Raising a lower bound one operator at a time: 5 electrons in 6 orbitals of BO²⁺ at 1.04 Å

BO²⁺, with its nuclei 1.04 Å apart along z. We keep 5 electrons in 6 localized ROHF/cc-pVDZ orbitals of the doublet, and freeze the other 6. Filled in the mean field: 1 = σ(B–O), 2 = πx(B–O). Half filled: 3 = πy(B–O). Empty: 4 = πx*(B–O), 5 = πy*(B–O), 6 = σ*(B–O).

Let a_p and b_p remove an up and a down electron from orbital p, and E_pq = a_p†a_q + b_p†b_q. Then H = Σ h_pq E_pq + ½ Σ (pq|rs) (E_pq E_rs − δ_qr E_ps) is defined by these rounded integrals, with h_pq = h_qp and (pq|rs) = (qp|rs) = (rs|pq). Any others are set to zero. That can drop small repulsion integrals, apart from their mean field, which we add to h. With that and the rounding, this H is only a model of the active space. Energies are in millihartree.
h11 = −5289, h22 = −4105, h33 = −4166, h44 = −2899, h55 = −2840, h66 = −2547, h16 = 469, h24 = 463, h35 = 400
(11|11) = 939, (11|22) = 744, (11|33) = 760, (11|44) = 537, (11|55) = 522, (11|66) = 614, (22|22) = 704, (22|33) = 656, (22|44) = 514, (22|55) = 466, (22|66) = 531, (33|33) = 741, (33|44) = 483, (33|55) = 498, (33|66) = 537, (44|44) = 490, (44|55) = 446, (44|66) = 447, (55|55) = 486, (55|66) = 440, (66|66) = 475
(12|12) = 127, (13|13) = 130, (14|14) = 27, (15|15) = 24, (16|16) = 101, (23|23) = 33, (24|24) = 126, (25|25) = 12, (26|26) = 35, (34|34) = 12, (35|35) = 111, (36|36) = 35, (45|45) = 21, (46|46) = 36, (56|56) = 37
(11|16) = −149, (11|24) = −119, (11|35) = −110, (22|16) = −111, (22|24) = −132, (22|35) = −106, (33|16) = −122, (33|24) = −127, (33|35) = −137, (44|16) = −28, (44|24) = −9, (44|35) = −14, (55|16) = −19, (55|24) = −3, (55|35) = 4, (66|16) = −64, (66|24) = −44, (66|35) = −40
(12|14) = −29, (12|26) = −13, (12|46) = 55, (13|15) = −24, (13|36) = −19, (13|56) = 55, (14|26) = 26, (14|46) = −4, (15|36) = 26, (16|24) = 86, (16|35) = 81, (23|25) = −8, (23|34) = −11, (23|45) = 16, (24|35) = 95, (25|34) = 12, (25|45) = 4, (26|46) = 4, (34|45) = 2, (36|56) = 4

E₀ is the lowest energy of this finite-basis H for 5 electrons with total spin 1/2. ⟨H⟩ is linear in the moments γ_pq = ⟨E_pq⟩ and Γ(pq|rs) = ⟨E_pq E_rs⟩ − δ_qr γ_ps, the spin-free one- and two-electron reduced density matrices (RDMs). As H is real, we can take the state to be real, with γ_pq = γ_qp and Γ(pq|rs) = Γ(rs|pq) = Γ(qp|sr). Minimizing ⟨H⟩ over all values of the moments that meet a chosen set of necessary conditions is a semidefinite program, and gives a lower bound (the variational 2-RDM method, or bootstrap).

Our operators are the excitations E_pq, the triplet excitations M_pq = √6 b_p†a_q, the singlet pairs S_pq = b_q a_p + b_p a_q, the triplet pairs T_pq = √6 a_q a_p, the hole pairs S† and T†, and c_p = √2 a_p and c†. The square roots only clear fractions. Averaging a state over all directions of its spin leaves γ and Γ unchanged, so we always do so, for trial states too. Then γ and Γ determine the averages of our operators' products. Normal ordering gives
⟨E_pq†E_rs⟩ = δ_pr γ_qs + Γ(qp|rs)
⟨M_pq†M_rs⟩ = 3δ_pr γ_qs − Γ(qp|rs) − 2Γ(qs|rp)
⟨S_pq†S_rs⟩ = Γ(pr|qs) + Γ(ps|qr)
⟨T_pq†T_rs⟩ = Γ(pr|qs) − Γ(ps|qr)
For holes, add 2δ_pq w_rs + 2δ_rs w_pq − δ_ps w_rq − δ_rq w_ps to each Γ(pq|rs), where w = δ − γ.

The N-representability conditions that we impose are:
- Sum rules, two for the number of electrons and one for the total spin: Σ γ_pp = 5, Σ_r Γ(pq|rr) = 4γ_pq and Σ Γ(pq|qp) = −4.
- Box bounds: 0 ≤ γ_pp ≤ 2, 0 ≤ Γ(pp|qq) ≤ 4, and any other γ is within ±1 and Γ within ±2.
- ⟨A†A⟩ ≥ 0 for each single operator A above.
- The square O†O has ⟨O†O⟩ ≥ 0 for every real combination O of the operators in a chosen basis, so that their moment matrix ⟨A†B⟩ is positive semidefinite. It has a block for each type of operator, and the constant 1 counts as type E. Complete blocks give the P (S, T), Q (S†, T†) and G (E, M) conditions.

This H is small enough to diagonalize, so we do that first. To make a trial state, we take the main kets of the exact lowest state, and optimize and round their amplitudes. This trial state, which we don't normalize, gives an upper bound. In its kets, pq creates the singlet pair a_p†b_q† + a_q†b_p†, pp creates a_p†b_p†, and a lone p creates a_p†.
ψ = 100|11 22 3⟩ − 9|11 44 3⟩ − 5|11 24 5⟩ − 4|11 34 2⟩ + 2|11 44 5⟩ − 2|11 66 3⟩ − 2|16 22 5⟩ − 2|16 24 3⟩ − 2|22 66 3⟩ + |11 45 2⟩ + |12 46 3⟩ − |22 33 5⟩ − |22 36 1⟩ − |22 55 3⟩ + |22 56 1⟩
Its energy is U ≈ −15957.078, and its correlation energy, counted from its first ket, is 37. The orbitals hold 1.99, 1.97, 0.99, 0.03, 0.01 and 0.01 electrons. By the gap we mean U minus the lower bound, and by a gain or loss a rise or fall of the lower bound. We also solve with complete blocks beforehand, and use that bound and E₀ to judge our progress and decide when to stop.

We start from the 100 operators that come nearest to annihilating ψ, and add 4 by a quick search that, after each solve, takes the candidate with the highest estimated gain per operator. That gives this basis:
Block E: all but the constant, E11, E22, E31, E32, E33, E41, E43, E51, E52, E53, E61, E62 and E63
Block M: all but M31, M32, M33, M41, M42, M43, M52, M53, M62 and M63
Block S: all but S11, S12, S13 and S23
Block S†: all but S34†, S35†, S36†, S44†, S45†, S46†, S55†, S56† and S66†
Block T: all but T12, T13 and T23
Block T†: all but T34†, T35†, T36†, T45†, T46† and T56†
Block c: c4, c5, c6
Block c†: c1†, c2†
The bound is then −16301.

At each step we look for single operators or small groups that would rule out the current minimizer, and shortlist them, mainly by cheap estimates that use ψ. We try each candidate by solving again, and keep the one that raises the bound most per operator. Those that we show or work through are picked afterwards: the winner, and a sample that favours large gains and violations. Choices are made before rounding, and ties or very near ties are broken arbitrarily. Gains, losses and computed bounds follow from the rounded gaps, so a very small gain or loss shows as zero. Moments, matrix entries, weights and other diagnostics are each rounded from unrounded values, so they can disagree in the last digits, or show as zero when small. Numbers are computed in floating point unless they are called proved. Proved bounds are rounded outwards, and the windows between them come from the printed numbers, as do percentages. By the minimizer we mean the optimal moments, taken near their analytic centre if they aren't unique.

The dual solution is a certificate: it writes ⟨H⟩ as the bound plus nonnegative terms, such as weighted squares. A term's slack is its value in ψ, so the slacks add up to the gap and show where the bound, or ψ, falls short. In a tight certificate, an operator's square can therefore have a large weight only if the operator nearly annihilates ψ. A certificate's split into squares isn't unique, so squares that we quote in different places can come from different splits.

Step 1. The gap is 344. We try 24 candidates, and show 7.
Slack in each block or other part of the certificate, leaving out any that rounds to zero: box bounds 222, E 46, M 62, S 9, S† 3, T 2.
Terms with most slack, taking at most one from each block: 38(2 − Γ(13|36)) has 76; 27(2 + Γ(14|14)) has 54; 24(2 + Γ(25|34)) has 49.
(a) The minimizer has Γ(13|36) = 2 (0.01 in ψ; coefficient −38 in ⟨H⟩, counting every term with this moment), γ33 = 1.36, γ66 = 0.04, Γ(11|66) = 0.06, Γ(16|33) = 0.13, Γ(16|61) = −0.03 and Γ(33|33) = 0.82. For O = M16 + 0.8 M33,
⟨O†O⟩ = [3γ66 − 2Γ(11|66) − Γ(16|61)] + 0.64[3γ33 − 3Γ(33|33)] − 1.6[2Γ(13|36) + Γ(16|33)] = 0.03 + 1.04 − 6.61 = −5.54, against 1.9 in ψ.
Adding M33 would constrain Γ(13|36) and Γ(23|34), whose box-bound terms have slack 76 + 43 = 119. It gains 120.
(b) The minimizer has Γ(25|34) = −2 (0.04 in ψ; coefficient 24 in ⟨H⟩), Γ(22|33) = 1.84, Γ(23|32) = −1.00, Γ(24|35) = −0.48, Γ(44|55) = 0.02 and Γ(45|54) = −0.01. For O = S45 + 0.8 S23,
⟨O†O⟩ = [Γ(44|55) + Γ(45|54)] + 0.64[Γ(22|33) + Γ(23|32)] + 1.6[Γ(24|35) + Γ(25|34)] = 0.01 + 0.54 − 3.97 = −3.42, against 0.52 in ψ.
Adding S23 would constrain Γ(25|34) and Γ(23|34), whose box-bound terms have slack 49 + 43 = 92. It gains 99.
Gains from other candidates: E43 → 74; M53 → 56; S36† → 76; S44† → 53; T34† → 25.
We keep M33, which flips the spin in πy(B–O). The new certificate has M33 in the square of M16 + 0.51 M24 − 0.27 M66 + 0.12 M33 − 0.11 M61 + …, with weight 92, and its cross terms with M33 supply all of the coefficient −38 of Γ(13|36) in ⟨H⟩.

Step 2. The gap is 224.0. We try 24 candidates, and show 12.
(a) The minimizer has Γ(16|35) = −0.77 (−0.05 in ψ; coefficient 162 in ⟨H⟩), γ33 = 1.26, γ66 = 0.05, Γ(16|61) = −0.02 and Γ(35|53) = 0.05. For O = E16 + 0.5 E53,
⟨O†O⟩ = [γ66 + Γ(16|61)] + 0.25[γ33 + Γ(35|53)] + Γ(16|35) = 0.03 + 0.33 − 0.77 = −0.41, against 0.21 in ψ.
Adding E53 gains 58.4.
(b) The minimizer has Γ(15|36) = 0.71 (0.01 in ψ; coefficient 52 in ⟨H⟩), Γ(11|33) = 2.51, Γ(13|31) = −1.25, Γ(55|66) = 0.00 and Γ(56|65) = 0.00. For O = T56 − 0.3 T13,
⟨O†O⟩ = [Γ(55|66) − Γ(56|65)] + 0.09[Γ(11|33) − Γ(13|31)] − 0.6[Γ(15|36) − Γ(16|35)] = 0.00 + 0.34 − 0.89 = −0.55, against 0.23 in ψ.
Adding T13 gains 14.7.
Gains from other candidates: M41 → 53.0; M42 → 54.5; M52 → 55.7; M53 → 57.8; S11 → 54.6; S12 → 6.3; S23 → 57.4; S45† → 52.7; S46† → 3.4; T23 → 30.1.
We keep E53, which moves an electron from πy(B–O) to πy*(B–O).

Step 3. The gap is 165.6. We try 24 candidates, and show 9.
Slack by part: box bounds 103, E 19, M 33, S 7, S† 2, T 2.
Terms with most slack: 27(2 + Γ(14|14)) has 54; 24(2 + Γ(25|34)) has 49.
(a) The minimizer has Γ(25|34) = −2 (0.04 in ψ; coefficient 24 in ⟨H⟩), γ22 = 1.28, γ55 = 0.07, Γ(22|44) = 0.01, Γ(24|35) = −0.32, Γ(24|42) = 0.00, Γ(33|55) = 0.04 and Γ(35|53) = 0.04. For O = M35 − 0.7 M42,
⟨O†O⟩ = [3γ55 − 2Γ(33|55) − Γ(35|53)] + 0.49[3γ22 − 2Γ(22|44) − Γ(24|42)] + 1.4[Γ(24|35) + 2Γ(25|34)] = 0.09 + 1.87 − 6.05 = −4.09, against 2.9 in ψ.
Adding M42 would constrain Γ(25|34), whose box-bound term has slack 49. It gains 61.8.
(b) The minimizer has Γ(14|14) = −2 (0.00 in ψ; coefficient 27 in ⟨H⟩), Γ(11|11) = 1.98 and Γ(44|44) = 0.01. For O = S44 + 0.6 S11,
⟨O†O⟩ = 2Γ(44|44) + 0.72Γ(11|11) + 2.4Γ(14|14) = 0.02 + 1.43 − 4.80 = −3.35, against 1.5 in ψ.
Adding S11 would constrain Γ(14|14), whose box-bound term has slack 54. It gains 55.4.
Gains from other candidates: E11 → 8.0; E41 → 59.9; E43 → 45.6; M41 → 58.3; M53 → 53.9; S45† → 45.9; S46† → 6.1.
We keep M42, which moves an electron from πx(B–O) to πx*(B–O) and flips its spin. The new certificate has M42 in the square of M16 + 0.57 M35 + 0.23 M24 − 0.1 M42 + …, with weight 108, and its cross terms with M42 supply all of the coefficient 24 of Γ(25|34) in ⟨H⟩.

Step 4. The gap is 103.8. We try 25 candidates, and show 8.
Slack by part: box bounds 54, E 14, M 24, S 7, S† 2, T 2, T† 1.
Terms with most slack: 27(2 + Γ(14|14)) has 54; the square of M16 + 0.57 M35 − 0.22 M55 + 0.18 M66 + … with weight 115 has 11.
(a) The minimizer has Γ(14|14) = −2 (0.00 in ψ; coefficient 27 in ⟨H⟩), γ11 = 1.98, γ44 = 0.05 and Γ(14|41) = −0.04. For O = E14 + 0.6 E41,
⟨O†O⟩ = [γ44 + Γ(14|41)] + 0.36[γ11 + Γ(14|41)] + 1.2Γ(14|14) = 0.01 + 0.70 − 2.40 = −1.69, against 0.71 in ψ.
Adding E41 would constrain Γ(14|14), whose box-bound term has slack 54. It gains 51.0.
(b) The minimizer has Γ(11|11) = 1.98 and Γ(44|44) = 0.01. For O = S44 + 0.6 S11,
⟨O†O⟩ = 2Γ(44|44) + 0.72Γ(11|11) + 2.4Γ(14|14) = 0.02 + 1.43 − 4.80 = −3.35, against 1.5 in ψ.
Adding S11 would constrain Γ(14|14), whose box-bound term has slack 54. It gains 56.0.
(c) The minimizer has Γ(11|44) = 0.08. For O = M14 − 0.6 M41,
⟨O†O⟩ = [3γ44 − 2Γ(11|44) − Γ(14|41)] + 0.36[3γ11 − 2Γ(11|44) − Γ(14|41)] + 3.6Γ(14|14) = 0.03 + 2.10 − 7.20 = −5.07, against 2.1 in ψ.
Adding M41 would constrain Γ(14|14), whose box-bound term has slack 54. It gains 52.4.
Gains from other candidates: E11 → 7.5; M31 → 2.6; S23 → 3.2; S35† → 2.6; S44† → 52.8.
We keep S11, which takes a singlet pair from σ(B–O). The new certificate has S11 in the square of S35 − 0.98 S44 + 0.85 S16 − 0.16 S11 + …, with weight 44, and its cross terms with S11 supply all of the coefficient 27 of Γ(14|14) in ⟨H⟩.

If a square averages to −v at the minimizer, forcing it up to zero should raise the bound by about kv²/2, where k is its stiffness. A new operator often gains more than that, since it allows other squares too. One extra solve gives the stiffness of every square: 1/k = gᵀ(∇²Φ)⁻¹g, where g is the gradient of that average with respect to the independent moments, and Φ = −μ Σ log det is the interior-point solver's barrier, summed over the blocks and scalar inequalities, at the central path's point with μ = gap/200. These estimates can be a poor guide, so we leave them out at steps where box bounds account for much of the gap, and out of a step's table, or its set of worked examples, if that has an estimate far above the gap.

Step 5. The gap is 47.8. We try 28 candidates, and show 13.
(a) The minimizer has Γ(24|35) = −0.30 (−0.11 in ψ; coefficient 190 in ⟨H⟩), Γ(22|33) = 1.89, Γ(23|32) = −0.99, Γ(25|34) = 0.04, Γ(44|55) = 0.016 and Γ(45|54) = −0.002. For O = S45 + 0.3 S23,
⟨O†O⟩ = [Γ(44|55) + Γ(45|54)] + 0.09[Γ(22|33) + Γ(23|32)] + 0.6[Γ(24|35) + Γ(25|34)] = 0.014 + 0.081 − 0.156 = −0.061, against 0.052 in ψ.
Adding S23 would give the enlarged matrix the lowest eigenvalue −0.091, whose eigenvector's square has stiffness 560, which suggests a gain of 2.3. It gains 3.5.
(b) The minimizer has Γ(15|36) = −0.22 (0.01 in ψ; coefficient 52 in ⟨H⟩) and γ35 = 0.17 (0.00 in ψ; coefficient 800 in ⟨H⟩). For A = M16, B = M55 and C = M53,
⟨A†A⟩ = 3γ66 − 2Γ(11|66) − Γ(16|61) = 0.04
⟨A†B⟩ = −2Γ(15|56) − Γ(16|55) = 0.001, ⟨B†B⟩ = 3γ55 − 3Γ(55|55) = 0.12
⟨A†C⟩ = −2Γ(15|36) − Γ(16|35) = 0.52, ⟨B†C⟩ = 3γ35 − 3Γ(35|55) = 0.55, ⟨C†C⟩ = 3γ33 − 2Γ(33|55) − Γ(35|53) = 4.42
So O = A + 0.6B − 0.2C has ⟨O†O⟩ = −0.079, against 0.12 in ψ.
Adding M53 would give eigenvalue −0.10 and stiffness 630, so we expect 3.2. It gains 5.8.
(c) The minimizer has Γ(24|35) = −0.30 (−0.11 in ψ; coefficient 190 in ⟨H⟩) and γ35 = 0.17 (0.00 in ψ; coefficient 800 in ⟨H⟩). For A = E35, B = E42 and C = E33,
⟨A†A⟩ = γ55 + Γ(35|53) = 0.080
⟨A†B⟩ = Γ(24|35) = −0.299, ⟨B†B⟩ = γ22 + Γ(24|42) = 1.42
⟨A†C⟩ = γ35 + Γ(33|35) = 0.31, ⟨B†C⟩ = Γ(24|33) = 0.21, ⟨C†C⟩ = γ33 + Γ(33|33) = 2.54
So O = A + 0.2B − 0.1C has ⟨O†O⟩ = −0.028, against 0.054 in ψ.
Adding E33 would give eigenvalue −0.072 and stiffness 1400, so we expect 3.6. It gains 6.8.
Gains from other candidates: the constant → 6.7; E11 → 6.6; E22 → 4.7; E61 → 5.8; E63 → 3.6; S13 → 4.4; S35† and S44† → 2.1; S44† and S66† → 3.2; S66† → 1.8; T13 → 0.9.
We keep E33, which counts the electrons in πy(B–O).

Step 6. The gap is 41.0. We try 26 candidates, and show 10.
Slack by part: single operators 0.1, E 12.2, M 19.3, S 5.7, S† 1.4, T 1.8, T† 0.5.
(a) The minimizer has γ33 = 1.31 (0.99 in ψ). For A = S11†, B = S33† and C = S66†,
⟨A†A⟩ = 4 − 4γ11 + 2Γ(11|11) = 0.022
⟨A†B⟩ = 2Γ(13|13) = −0.044, ⟨B†B⟩ = 4 − 4γ33 + 2Γ(33|33) = 0.102
⟨A†C⟩ = 2Γ(16|16) = −0.22, ⟨B†C⟩ = 2Γ(36|36) = −0.05, ⟨C†C⟩ = 4 − 4γ66 + 2Γ(66|66) = 3.96
So O = A + 0.4B + 0.06C has ⟨O†O⟩ = −0.011, against 0.012 in ψ.
Adding S66† would give eigenvalue −0.016 and stiffness 9800, so we expect 1.3. It gains 1.7.
(b) The minimizer has Γ(15|36) = −0.23 (0.01 in ψ; coefficient 52 in ⟨H⟩), Γ(11|33) = 2.60, Γ(13|31) = −1.29, Γ(16|35) = −0.07, Γ(55|66) = 0.001 and Γ(56|65) = 0.000. For O = S56 + 0.2 S13,
⟨O†O⟩ = [Γ(55|66) + Γ(56|65)] + 0.04[Γ(11|33) + Γ(13|31)] + 0.4[Γ(15|36) + Γ(16|35)] = 0.001 + 0.052 − 0.120 = −0.067, against 0.026 in ψ.
Adding S13 would give eigenvalue −0.068 and stiffness 1000, so we expect 2.3. It gains 4.2.
(c) The minimizer has Γ(15|36) = −0.23 (0.01 in ψ; coefficient 52 in ⟨H⟩). For A = M16, B = M53 and C = M61,
⟨A†A⟩ = 3γ66 − 2Γ(11|66) − Γ(16|61) = 0.036
⟨A†B⟩ = −2Γ(15|36) − Γ(16|35) = 0.53, ⟨B†B⟩ = 3γ33 − 2Γ(33|55) − Γ(35|53) = 3.89
⟨A†C⟩ = −3Γ(16|16) = 0.33, ⟨B†C⟩ = −2Γ(13|56) − Γ(16|53) = 0.04, ⟨C†C⟩ = 3γ11 − 2Γ(11|66) − Γ(16|61) = 5.95
So O = A − 0.1B − 0.05C has ⟨O†O⟩ = −0.049, against 0.031 in ψ.
Adding M53 would give eigenvalue −0.11 and stiffness 510, so we expect 3.1. It gains 7.0.
Gains from other candidates: E22 → 0.5; E32 → 0.7; E61 → 5.6; M31 → 1.0; S23 → 2.6; S35†, S44† and S66† → 5.6; S56† → 2.6.
We keep M53, which moves an electron from πy(B–O) to πy*(B–O) and flips its spin.

Step 7. The gap is 34.0. We try 24 candidates, and show 9.
Terms with most slack: the square of E16 + 0.67 E35 + 0.58 E24 + 0.25 E44 + … with weight 310 has 9; the square of M16 + 0.41 M24 + 0.27 M35 + 0.19 M11 + … with weight 128 has 6; the square of S66 + 0.69 S44 − 0.69 S35 − 0.44 S16 + … with weight 57 has 5.
add | lowest eigenvector of the enlarged matrix | eigenvalue −v | eigenvector's square in ψ | k | kv²/2 | gain
E11 | 0.9 E24 − 0.3 E35 + 0.2 E33 − 0.1 E11 + … | −0.0092 | 0.014 | 5600 | 0.2 | 0.5
E22 | 0.9 E24 − 0.4 E35 + 0.1 E53 − 0.1 E22 + … | −0.012 | 0.016 | 4900 | 0.4 | 0.6
E61 | 0.6 E24 + 0.6 E16 + 0.4 E35 + 0.09 E61 + … | −0.015 | 0.010 | 36000 | 4.1 | 5.4
M31 | M15 + 0.2 M31 − 0.08 M65 + 0.06 M36 + … | −0.10 | 0.15 | 320 | 1.6 | 2.7
M62 | 0.9 M14 + 0.3 M26 + 0.1 M12 − 0.07 M62 + … | −0.019 | 0.0068 | 2300 | 0.4 | 0.6
M63 | 0.9 M15 + 0.4 M13 + 0.1 M65 − 0.05 M63 + … | −0.010 | 0.0058 | 3600 | 0.2 | 0.4
S35† | 0.9 S11† − 0.4 S35† + 0.3 S22† + 0.1 S33† + … | −0.12 | 0.14 | 350 | 2.5 | 4.1
T13 | 0.8 T36 + 0.4 T15 + 0.3 T56 − 0.05 T13 | −0.0087 | 0.0068 | 9000 | 0.3 | 0.5
T23 | 0.8 T45 − 0.5 T34 − 0.4 T25 + 0.1 T23 | −0.034 | 0.014 | 2100 | 1.2 | 2.4
We keep E61, which moves an electron from σ(B–O) to σ*(B–O).

Step 8. The gap is 28.56. We try 24 candidates, and show 10.
(a) The minimizer has Γ(13|15) = 0.140 (0.01 in ψ; coefficient −48 in ⟨H⟩), γ33 = 1.40 (0.99 in ψ), γ11 = 1.988, γ55 = 0.04, Γ(11|11) = 1.986, Γ(33|55) = 0.02 and Γ(35|53) = 0.02. For O = S11† − 0.4 S35†,
⟨O†O⟩ = [4 − 4γ11 + 2Γ(11|11)] + 0.16[2 − γ33 − γ55 + Γ(33|55) + Γ(35|53)] − 1.6Γ(13|15) = 0.020 + 0.096 − 0.224 = −0.108, against 0.15 in ψ.
Adding S35† would give eigenvalue −0.11 and stiffness 400, so we expect 2.4. It gains 4.21.
(b) The minimizer has Γ(11|55) = 0.070 (0.01 in ψ), Γ(11|33) = 2.78 (1.98 in ψ), γ55 = 0.037, Γ(13|31) = −1.39 and Γ(15|51) = −0.03. For O = M15 + 0.2 M31,
⟨O†O⟩ = [3γ55 − 2Γ(11|55) − Γ(15|51)] + 0.04[3γ11 − 2Γ(11|33) − Γ(13|31)] − 1.2Γ(13|15) = 0.001 + 0.072 − 0.168 = −0.095, against 0.11 in ψ.
Adding M31 would give eigenvalue −0.093 and stiffness 390, so we expect 1.7. It gains 2.87.
(c) The minimizer has γ33 = 1.40 (0.99 in ψ) and Γ(13|31) = −1.39 (−0.99 in ψ; coefficient 130 in ⟨H⟩). For A = S13† and B = S56†,
⟨A†A⟩ = 2 − γ11 − γ33 + Γ(11|33) + Γ(13|31) = 0.0010
⟨A†B⟩ = Γ(15|36) + Γ(16|35) = −0.118, ⟨B†B⟩ = 2 − γ55 − γ66 + Γ(55|66) + Γ(56|65) = 1.96
So O = A + 0.06B has ⟨O†O⟩ = −0.0061, against 0.0058 in ψ.
Adding S56† would give eigenvalue −0.0070 and stiffness 15000, so we expect 0.37. It gains 0.74.
Gains from other candidates: the constant → 0.50; E22 → 0.52; E51 → 1.74; S12 → 0.45; S13 → 0.41; S34† → 0.37; T23 → 2.75.
We keep S35†, which puts a singlet pair into πy(B–O) and πy*(B–O).

Step 9. The gap is 24.35. We try 24 candidates, and show 10.
Terms with most slack: the square of E35 + 0.63 E16 + 0.47 E24 + 0.27 E55 + … with weight 224 has 5; the square of M16 + 0.43 M24 + 0.29 M35 + 0.24 M11 + … with weight 128 has 4.1; the square of S66 + 0.9 S44 − 0.53 S16 + 0.44 S55 + … with weight 55 has 3.1.
(a) The minimizer has Γ(24|35) = −0.21 (−0.11 in ψ; coefficient 190 in ⟨H⟩) and Γ(23|34) = 0.16 (0.05 in ψ; coefficient −22 in ⟨H⟩). For A = T45, B = T34 and C = T23,
⟨A†A⟩ = Γ(44|55) − Γ(45|54) = 0.004
⟨A†B⟩ = Γ(34|45) − Γ(35|44) = 0.014, ⟨B†B⟩ = Γ(33|44) − Γ(34|43) = 0.06
⟨A†C⟩ = Γ(24|35) − Γ(25|34) = −0.25, ⟨B†C⟩ = Γ(23|34) − Γ(24|33) = 0.18, ⟨C†C⟩ = Γ(22|33) − Γ(23|32) = 2.91
So O = A − 0.4B + 0.1C has ⟨O†O⟩ = −0.033, against 0.0084 in ψ.
Adding T23 would give eigenvalue −0.036 and stiffness 2300, so we expect 1.5. It gains 2.48.
(b) The minimizer has Γ(14|14) = −0.19 (0.00 in ψ; coefficient 27 in ⟨H⟩). For A = S11† and B = S44†,
⟨A†A⟩ = 4 − 4γ11 + 2Γ(11|11) = 0.015
⟨A†B⟩ = 2Γ(14|14) = −0.39, ⟨B†B⟩ = 4 − 4γ44 + 2Γ(44|44) = 3.90
So O = A + 0.1B has ⟨O†O⟩ = −0.024, against 0.042 in ψ.
Adding S44† would give eigenvalue −0.044 and stiffness 1300, so we expect 1.3. It gains 2.17.
(c) The minimizer has Γ(15|51) = −0.027 (−0.008 in ψ; coefficient 24 in ⟨H⟩) and Γ(13|36) = 0.039 (0.012 in ψ; coefficient −38 in ⟨H⟩). For A = E36, B = E15 and C = E31,
⟨A†A⟩ = γ66 + Γ(36|63) = 0.0044
⟨A†B⟩ = Γ(15|63) = −0.0032, ⟨B†B⟩ = γ55 + Γ(15|51) = 0.005
⟨A†C⟩ = γ16 + Γ(13|36) = 0.046, ⟨B†C⟩ = Γ(13|15) = 0.030, ⟨C†C⟩ = γ11 + Γ(13|31) = 0.63
So O = A + 0.8B − 0.1C has ⟨O†O⟩ = −0.0052, against 0.0089 in ψ.
Adding E31 would give eigenvalue −0.0039 and stiffness 14000, so we expect 0.11. It gains 0.22.
Gains from other candidates: the constant → 0.75; E11 → 0.74; E41 → 1.32; M31 → 0.13; M41 → 1.86; M63 → 0.41; S55† → 0.70.
We keep T23, which takes a triplet pair from πx(B–O) and πy(B–O). To see why T45 and T23 go together, note that T45|11 24 5⟩ = T23|11 22 3⟩. These kets have amplitudes −5 and 100 in ψ, so they cancel in T45 + 0.05 T23. Its square averages to 0.0014 in ψ, against 0.0085 for T45 alone. The new certificate has T23 in the square of T45 − 0.48 T34 − 0.28 T25 + 0.07 T23, with weight 91, and its cross terms with T23 supply −6.5 of the coefficient −22 of Γ(23|34) in ⟨H⟩.

Step 10. The gap is 21.87. We try 24 candidates.
Slack by part: single operators 0.4, E 6.0, M 7.5, S 4.8, S† 1.2, T 1.9, T† 0.1.
As a check, we then solve for each operator not yet in block E, with these gains: the constant → 0.57; E11 → 0.56; E22 → 0.57; E31 → 0.36; E32 → 0.32; E41 → 1.03; E43 → 0.16; E51 → 0.12; E52 → 0.02; E62 → 0.28; E63 → 0.71.
And for each not yet in block M: M31 → 0.14; M32 → 0.00; M41 → 1.50; M43 → 0.15; M52 → 0.00; M62 → 0.54; M63 → 0.28.
And for each not yet in block S: S12 → 0.54; S13 → 0.08; S23 → 3.30.
And for each not yet in block S†: S34† → 0.00; S36† → 0.00; S44† → 1.77; S45† → 0.06; S46† → 0.00; S55† → 0.64; S56† → 0.00; S66† → 0.42.
And for each not yet in block T: T12 → 0.03; T13 → 0.39.
And for each not yet in block T†: T34† → 0.00; T35† → 0.00; T36† → 0.00; T45† → 0.00; T46† → 0.01; T56† → 0.00.
The best of these is also the best of our candidates. We keep S23, which takes a singlet pair from πx(B–O) and πy(B–O). Note that S45|11 24 5⟩ = S23|11 22 3⟩ and S45|11 45 2⟩ = −2 S23|11 22 3⟩. In ψ, |11 24 5⟩, |11 45 2⟩ and |11 22 3⟩ have amplitudes −5, 1 and 100, so they cancel in S45 + 0.07 S23. Its square averages to 0.00030 in ψ, against 0.0052 for S45 alone. The new certificate has S23 in the square of S45 + 0.16 S25 − 0.15 S34 + 0.1 S23, with weight 133, and its cross terms with S23 supply −4.0 of the coefficient −22 of Γ(23|34) in ⟨H⟩.

Step 11. The gap is 18.57. We try 27 candidates, and show 10.
add | eigenvector | −v | in ψ | k | kv²/2 | gain
E22 | 0.8 E24 + 0.6 E16 + 0.2 E55 − 0.09 E22 + … | −0.0063 | 0.0060 | 3800 | 0.08 | 0.16
E32 | 0.8 E34 − 0.5 E25 − 0.2 E32 + 0.1 E23 + … | −0.011 | 0.022 | 3700 | 0.22 | 0.28
E63 | 0.7 E13 − 0.4 E36 + 0.4 E65 − 0.08 E63 + … | −0.0085 | 0.0074 | 20000 | 0.72 | 0.82
M41 | 0.8 M14 + 0.5 M26 − 0.1 M64 − 0.08 M41 + … | −0.034 | 0.031 | 1000 | 0.58 | 0.91
M41, M62 | 0.8 M14 + 0.6 M26 − 0.1 M12 − 0.08 M41 + … | −0.057 | 0.031 | 730 | 1.2 | 1.92
M62 | 0.8 M14 + 0.5 M26 − 0.1 M12 − 0.07 M62 + … | −0.021 | 0.0095 | 2000 | 0.44 | 0.47
S12 | S46 + 0.1 S12 + … | −0.016 | 0.0084 | 6500 | 0.83 | 0.84
S13 | S56 − 0.2 S36 + 0.1 S13 − 0.04 S15 | −0.011 | 0.0035 | 9900 | 0.60 | 0.76
S44† | 0.8 S11† + 0.5 S22† − 0.1 S24† + 0.08 S44† + … | −0.025 | 0.0090 | 1900 | 0.59 | 1.25
T13 | 0.8 T36 + 0.5 T15 − 0.04 T13 + 0.04 T56 | −0.0034 | 0.0077 | 8300 | 0.05 | 0.04
We keep S44†, which puts a singlet pair into πx*(B–O).

Step 12. The gap is 17.32. We try 24 candidates, and show 8.
Terms with most slack: the square of M16 + 0.24 M24 − 0.19 M66 + 0.19 M35 + … with weight 175 has 3.4; the square of S16 − 0.88 S66 + 0.59 S24 + 0.38 S35 + … with weight 78 has 2.0; the square of E16 + 0.82 E24 + 0.8 E35 + 0.28 E55 + … with weight 231 has 1.9.
(a) The minimizer has Γ(14|26) = −0.062 (0.02 in ψ; coefficient 52 in ⟨H⟩), Γ(11|22) = 3.00 (3.93 in ψ), Γ(12|21) = −1.49, Γ(16|24) = −0.099, Γ(44|66) = 0.001 and Γ(46|64) = 0.001. For O = S46 + 0.1 S12,
⟨O†O⟩ = [Γ(44|66) + Γ(46|64)] + 0.01[Γ(11|22) + Γ(12|21)] + 0.2[Γ(14|26) + Γ(16|24)] = 0.0020 + 0.0151 − 0.0322 = −0.0151, against 0.0072 in ψ.
Adding S12 would give eigenvalue −0.015 and stiffness 6200, so we expect 0.70. It gains 0.68.
(b) The minimizer has Γ(13|31) = −1.42 (−0.99 in ψ; coefficient 130 in ⟨H⟩). For A = E13, B = E65 and C = E63,
⟨A†A⟩ = γ33 + Γ(13|31) = 0.0110
⟨A†B⟩ = Γ(13|56) = −0.0178, ⟨B†B⟩ = γ55 + Γ(56|65) = 0.030
⟨A†C⟩ = Γ(13|36) = 0.047, ⟨B†C⟩ = γ35 + Γ(36|65) = 0.086, ⟨C†C⟩ = γ33 + Γ(36|63) = 1.43
So O = A + 0.7B − 0.1C has ⟨O†O⟩ = −0.0064, against 0.0095 in ψ.
Adding E63 would give eigenvalue −0.0084 and stiffness 21000, so we expect 0.74. It gains 0.83.
Gains from other candidates: E22 → 0.26; E31 → 0.16; M41 and M62 → 1.15; M62 → 0.59; M63 → 0.44; S66† → 0.61.
We keep E63, which moves an electron from πy(B–O) to σ*(B–O).

Step 13. The gap is 16.49. We try 24 candidates, and show 8.
(a) The minimizer has Γ(14|26) = −0.07 (0.02 in ψ; coefficient 52 in ⟨H⟩), Γ(11|22) = 3.08 (3.93 in ψ), Γ(12|21) = −1.53, Γ(16|24) = −0.10, Γ(44|66) = 0.001 and Γ(46|64) = 0.001. For O = S46 + 0.1 S12,
⟨O†O⟩ = [Γ(44|66) + Γ(46|64)] + 0.01[Γ(11|22) + Γ(12|21)] + 0.2[Γ(14|26) + Γ(16|24)] = 0.0020 + 0.0155 − 0.0340 = −0.0165, against 0.0072 in ψ.
Adding S12 would give eigenvalue −0.016 and stiffness 6500, so we expect 0.83. It gains 0.89.
(b) The minimizer has Γ(14|26) = −0.07 (0.02 in ψ; coefficient 52 in ⟨H⟩) and γ22 = 1.55 (1.97 in ψ). For A = M14 and B = M62,
⟨A†A⟩ = 3γ44 − 2Γ(11|44) − Γ(14|41) = 0.002
⟨A†B⟩ = −Γ(14|26) − 2Γ(16|24) = 0.27, ⟨B†B⟩ = 3γ22 − 2Γ(22|66) − Γ(26|62) = 4.62
So O = A − 0.06B has ⟨O†O⟩ = −0.014, against 0.0054 in ψ.
Adding M62 would give eigenvalue −0.022 and stiffness 2400, so we expect 0.58. It gains 0.66.
(c) The minimizer has γ33 = 1.40 (0.99 in ψ). For A = S23† and B = S45†,
⟨A†A⟩ = 2 − γ22 − γ33 + Γ(22|33) + Γ(23|32) = 0.0002
⟨A†B⟩ = Γ(24|35) + Γ(25|34) = −0.097, ⟨B†B⟩ = 2 − γ44 − γ55 + Γ(44|55) + Γ(45|54) = 1.95
So O = A + 0.05B has ⟨O†O⟩ = −0.0046, against 0.016 in ψ.
Adding S45† would give eigenvalue −0.0048 and stiffness 1100, so we expect 0.01. It gains 0.00.
Gains from other candidates: M31 → 0.05; M41 and M62 → 1.46; S13 → 0.53; S34† and S45† → 0.02; S66† → 0.61.
We keep S12, which takes a singlet pair from σ(B–O) and πx(B–O). Note that S46|16 24 3⟩ = S12|11 22 3⟩ and S46|12 46 3⟩ = −2 S12|11 22 3⟩. In ψ, |16 24 3⟩, |12 46 3⟩ and |11 22 3⟩ have amplitudes −2, 1 and 100, so they cancel in S46 + 0.04 S12. Its square averages to 0.000022 in ψ, against 0.0031 for S46 alone. The new certificate has S12 in the square of S46 + 0.08 S12 − 0.04 S26 + …, with weight 128, and its cross terms with S12 supply 21 of the coefficient 52 of Γ(14|26) in ⟨H⟩.

Step 14. The gap is 15.60. We try 22 candidates, and show 10.
(a) The minimizer has Γ(11|55) = 0.046 (0.014 in ψ). For A = M15, B = M63 and C = M51,
⟨A†A⟩ = 3γ55 − 2Γ(11|55) − Γ(15|51) = 0.0119
⟨A†B⟩ = −Γ(15|36) − 2Γ(16|35) = 0.207, ⟨B†B⟩ = 3γ33 − 2Γ(33|66) − Γ(36|63) = 4.09
⟨A†C⟩ = −3Γ(15|15) = 0.22, ⟨B†C⟩ = −2Γ(13|65) − Γ(15|63) = 0.01, ⟨C†C⟩ = 3γ11 − 2Γ(11|55) − Γ(15|51) = 5.90
So O = A − 0.05B − 0.04C has ⟨O†O⟩ = −0.0067, against 0.0070 in ψ.
Adding M63 would give eigenvalue −0.0090 and stiffness 7400, so we expect 0.30. It gains 0.36.
(b) The minimizer has Γ(15|51) = −0.023 (−0.008 in ψ; coefficient 24 in ⟨H⟩) and Γ(15|15) = −0.07 (−0.02 in ψ; coefficient 24 in ⟨H⟩). For A = E15, B = E36 and C = E51,
⟨A†A⟩ = γ55 + Γ(15|51) = 0.0046
⟨A†B⟩ = Γ(15|63) = −0.0023, ⟨B†B⟩ = γ66 + Γ(36|63) = 0.0048
⟨A†C⟩ = Γ(15|15) = −0.073, ⟨B†C⟩ = Γ(15|36) = −0.051, ⟨C†C⟩ = γ11 + Γ(15|51) = 1.97
So O = A + 0.8B + 0.06C has ⟨O†O⟩ = −0.0026, against 0.0088 in ψ.
Adding E51 would give eigenvalue −0.0042 and stiffness 46000, so we expect 0.41. It gains 0.53.
(c) The minimizer has Γ(15|36) = −0.051 (0.01 in ψ; coefficient 52 in ⟨H⟩), Γ(16|35) = −0.078 (−0.049 in ψ; coefficient 162 in ⟨H⟩), Γ(13|31) = −1.36 (−0.99 in ψ; coefficient 130 in ⟨H⟩), Γ(11|33) = 2.73, Γ(55|66) = 0.001 and Γ(56|65) = 0.001. For O = S56 + 0.1 S13,
⟨O†O⟩ = [Γ(55|66) + Γ(56|65)] + 0.01[Γ(11|33) + Γ(13|31)] + 0.2[Γ(15|36) + Γ(16|35)] = 0.0020 + 0.0137 − 0.0258 = −0.0101, against 0.0036 in ψ.
Adding S13 would give eigenvalue −0.011 and stiffness 14000, so we expect 0.85. It gains 1.43.
Gains from other candidates: E11 → 0.17; E32 → 0.21; E62 → 0.28; M31 → 0.11; S34† → 0.02; S55† → 0.60; S66† → 0.64.
We keep S13, which takes a singlet pair from σ(B–O) and πy(B–O). Note that S56|16 22 5⟩ = S13|11 22 3⟩ and S56|22 56 1⟩ = −2 S13|11 22 3⟩. In ψ, |16 22 5⟩, |22 56 1⟩ and |11 22 3⟩ have amplitudes −2, 1 and 100, so they cancel in S56 + 0.04 S13. Its square averages to 0.000021 in ψ, against 0.0016 for S56 alone. The new certificate has S13 in the square of S56 − 0.25 S36 + 0.07 S13 + …, with weight 208, and its cross terms with S13 supply 30 of the coefficient 52 of Γ(15|36) in ⟨H⟩.

In tables, O combines the new operators, and perhaps some already in the basis, so that its square has a negative average at the minimizer.

Steps 15 to 19, showing only what we keep:
step | gap | add | O | ⟨O†O⟩ | in ψ | gain
15 | 14.17 | S55† | S11† + 0.5 S33† − 0.1 S35† + 0.06 S55† | −0.011 | 0.025 | 0.75
16 | 13.42 | S66† | S11† + 0.5 S22† − 0.1 S24† − 0.1 S35† + 0.04 S44† + 0.04 S66† | −0.0041 | 0.0076 | 0.71
17 | 12.71 | E62 | E14 + 0.6 E26 − 0.04 E21 + 0.04 E62 | −0.0024 | 0.0030 | 0.26
18 | 12.45 | T13 | T36 + 0.5 T15 − 0.04 T13 | −0.0051 | 0.0070 | 0.28
19 | 12.17 | E22 | E24 − E35 + 0.3 E33 − 0.2 E22 | −0.021 | 0.024 | 0.22

With 19 operators added, the bound is −15969.03 and the gap is 11.95. We stop here, because little is left to gain in this way.

To judge what completing one block would gain, we can add up kv²/2 over the negative eigenvectors that it would have at the last minimizer:
block | lowest eigenvalue | Σ kv²/2 | gain
E | −0.018 | 0.57 | 1.34
M | −0.0063 | 0.11 | 0.22
S† | −0.011 | 0.04 | 0.01
T | −0.00051 | 0.01 | 0.05
T† | 0.0010 | 0 | 0.00
Completing every block, which gives all of P, Q and G, would leave a gap of 10.51. Adding the T1 and T2 conditions as well, ⟨O†O + OO†⟩ ≥ 0 for every cubic O, would leave 6.22.

To see which of the first 18 choices still matter, we take each out of the final basis in turn:
operators | gain when added | loss if removed now
M33 | 120 | 0.77
E53 | 58.4 | 23.3
M42 | 61.8 | 0.76
S11 | 56.0 | 1.21
E33 | 6.8 | 5.78
M53 | 7.0 | 0.14
E61 | 5.4 | 5.73
S35† | 4.21 | 3.71
T23 | 2.48 | 3.31
S23 | 3.30 | 3.73
S44† | 1.25 | 1.30
E63 | 0.83 | 0.90
S12 | 0.89 | 1.87
S13 | 1.43 | 1.59
S55† | 0.75 | 0.74
S66† | 0.71 | 0.72
E62 | 0.26 | 0.39
T13 | 0.28 | 0.28

The sum-of-squares certificate for the conditions that we chose, rounded to rational numbers and verified in exact arithmetic, proves E₀ ≥ −15969.03. These are some of its main squares:
weight | operator | slack
566 | E16 + 0.26 E24 + 0.25 E35 + 0.14 E55 + … | 0.6
157 | E24 + 0.77 E35 + 0.26 E55 + 0.19 E66 + … | 0.7
131 | S11† + 0.25 S33† + 0.24 S22† − 0.12 S16† + … | 1.1
119 | T45 − 0.17 T34 + 0.14 T25 + 0.07 T23 | 0.2
89 | S44 + 0.1 S22 + 0.06 S55 + … | 0.3
28 | M66 − 0.98 M16 − 0.74 M35 − 0.71 M24 + … | 1.2
Since E16 puts an electron into the nearly full σ(B–O), it nearly annihilates ψ, and its square averages to only 0.0082 there.

With the trial state, we have proved −15969.03 ≤ E₀ ≤ −15957.07, a window of 11.96, or 32% of ψ's correlation energy. Our earlier diagonalization gave E₀ ≈ −15958.77, so the lower bound is off by 10.26 and the upper by 1.70.